Zero-point isotope shift between ²⁰⁰Hg¹⁹F and ²⁰²Hg¹⁹F

The ²Σ⁺ state of ²⁰⁰Hg¹⁹F, not rotating and with electron spin ignored, is modelled in cm⁻¹ on the whole line by

H = −4.2848429 d²/dx² + V, V = 9920y² + 300y³ − 200y⁴ − 200y⁵, y = 1 − e⁻ˣ < 1.

Here x = 2.1(r − 2.076) for a bond length r in Å, and the reduced mass 17.350028 u gives the kinetic coefficient K = 4.2848429. V was fitted to B3LYP/def2-TZVPP energies from 1.85 to 2.53 Å (rms error 3 cm⁻¹ about its unrounded minimum) and made to keep a single well outside that range; the rounded numbers define H.

For ²⁰²Hg¹⁹F (reduced mass 17.364965 u) V is the same and K = 4.2811572. With E(K) the lowest eigenvalue, bound Δ = E(4.2848429) − E(4.2811572), and the rms spread of r in ²⁰⁰Hg¹⁹F. All claims are about this model, not about experiment.

Bounds, including derived ones and any figure marked "at least", are rounded outwards (lower ones down, upper ones up). Percentages of Δ come from the printed bounds, and ⟨V⟩ is the printed upper bound less the kinetic energy.

Sturm's theorem gives V ≥ 9623(y + 0.00054)² − 0.1, a Morse curve, so at each K used below

E(K) ≥ 1.00054√(9623K) − K/4 − 0.1.

This is 201.99 for ²⁰⁰Hg¹⁹F and 201.91 for ²⁰²Hg¹⁹F. The state exp(−px − be⁻ˣ) has kinetic energy Kp/2. For ²⁰⁰Hg¹⁹F, p = 47.62 and b = 48.1 give 102.02211 and ⟨V⟩ ≈ 103.04273, so E ≤ 205.06484, with energy variance 0.6517. For ²⁰²Hg¹⁹F, p = 47.62 and b = 48.1 give 101.93435 and ⟨V⟩ ≈ 103.04273, so E ≤ 204.97708, with energy variance 0.6132. From V ≥ 9600y², the next levels are at least 598.8 and 598.5. Temple's inequality subtracts 0.6517/393.74 and 0.6132/393.52, leaving the lower bounds 205.06317 and 204.97551.

Subtracting gives −3.0 ≤ Δ ≤ 3.2 with the Morse bound, which does not even fix the sign. But H is linear in K, so E(K) is concave, and the slope Δ/0.0036857 lies between those of chords reaching a distance h further out on either side, to fictitious masses. Errors in E are then multiplied by 0.0036857/h, while curvature costs more as h grows. With h = 2, the Morse formula gives E(6.2848429) ≥ 244.38 and E(2.2811572) ≥ 147.57, so

(244.38 − 205.06484)/2 ≤ Δ/0.0036857 ≤ (204.97708 − 147.57)/2, or 0.072 ≤ Δ ≤ 0.106.

The table repeats this with three grades of bound on E, each also calculated at the fictitious masses. The last multiplies the trial state by a sextic in y (5 ms per mass), which gives [205.0643321, 205.0643322] and [204.9765921, 204.9765923] for the two real ones.

Δ from | Morse | Temple | Temple, 7 functions
subtraction | [−3.0, 3.2] | [0.0860, 0.0894] | [0.0877398, 0.0877401]
h = 2 | [0.072, 0.106] | [0.079, 0.102] | [0.079, 0.102]
h = 0.6 | [0.064, 0.109] | [0.0848, 0.0912] | [0.0848, 0.0912]
h = 0.2 | [0.02, 0.15] | [0.0866, 0.0889] | [0.0867, 0.0889]
h = 0.04 | [−0.20, 0.37] | [0.08734, 0.08811] | [0.08751, 0.08797]
h = 0.009 | [−1.2, 1.4] | [0.0870, 0.0885] | [0.08767, 0.08781]

With the Morse bound, chords at h = 2 narrow the width from 7070% of Δ to 39%. With Temple's, chords at h = 0.04 narrow the width from 3.9% of Δ to 0.88%. With 7 functions, subtraction (0.00034% of Δ) beats the best chords (0.16%, at h = 0.009). The table's best ends give 0.0877398 ≤ Δ ≤ 0.0877401 cm⁻¹. The harmonic rule √9920·(√4.2848429 − √4.2811572) = 0.0886894 is too high by at least 0.00094; less the Morse term 0.0036857/4 it is 0.0877680, too high by at least 2.7×10⁻⁵.

The slope dE/dK is ⟨−d²/dx²⟩. Chords to K = 4.2848429 ± 0.004, with 11 functions, put it between 23.7947 and 23.806, so Heisenberg's inequality gives Var x ≥ 1/(4·23.806). In the other direction, the sum rule Σₙ(Eₙ − E₀)|x₀ₙ|² = 4.2848429 gives Var x ≤ 4.2848429/(E₁ − E₀). From V ≥ 9660(y + 0.003)² − 4, E₂ ≥ 989, and Lehmann's method with 10 functions proves E₁ − E₀ ≥ 403.873. Dividing by the scale 2.1 Å⁻¹, the rms spread of r in ²⁰⁰Hg¹⁹F lies in [4.879, 4.905] pm. A grid solution has 4.893 pm, with 1.0% of the sum rule beyond n = 1 (both uncertified). The harmonic value 4.8542 pm is too low by at least 0.024 pm.

Gaps and ratios use the printed bounds unless stated. Intermediate decimals and uncertified values are each rounded from full precision.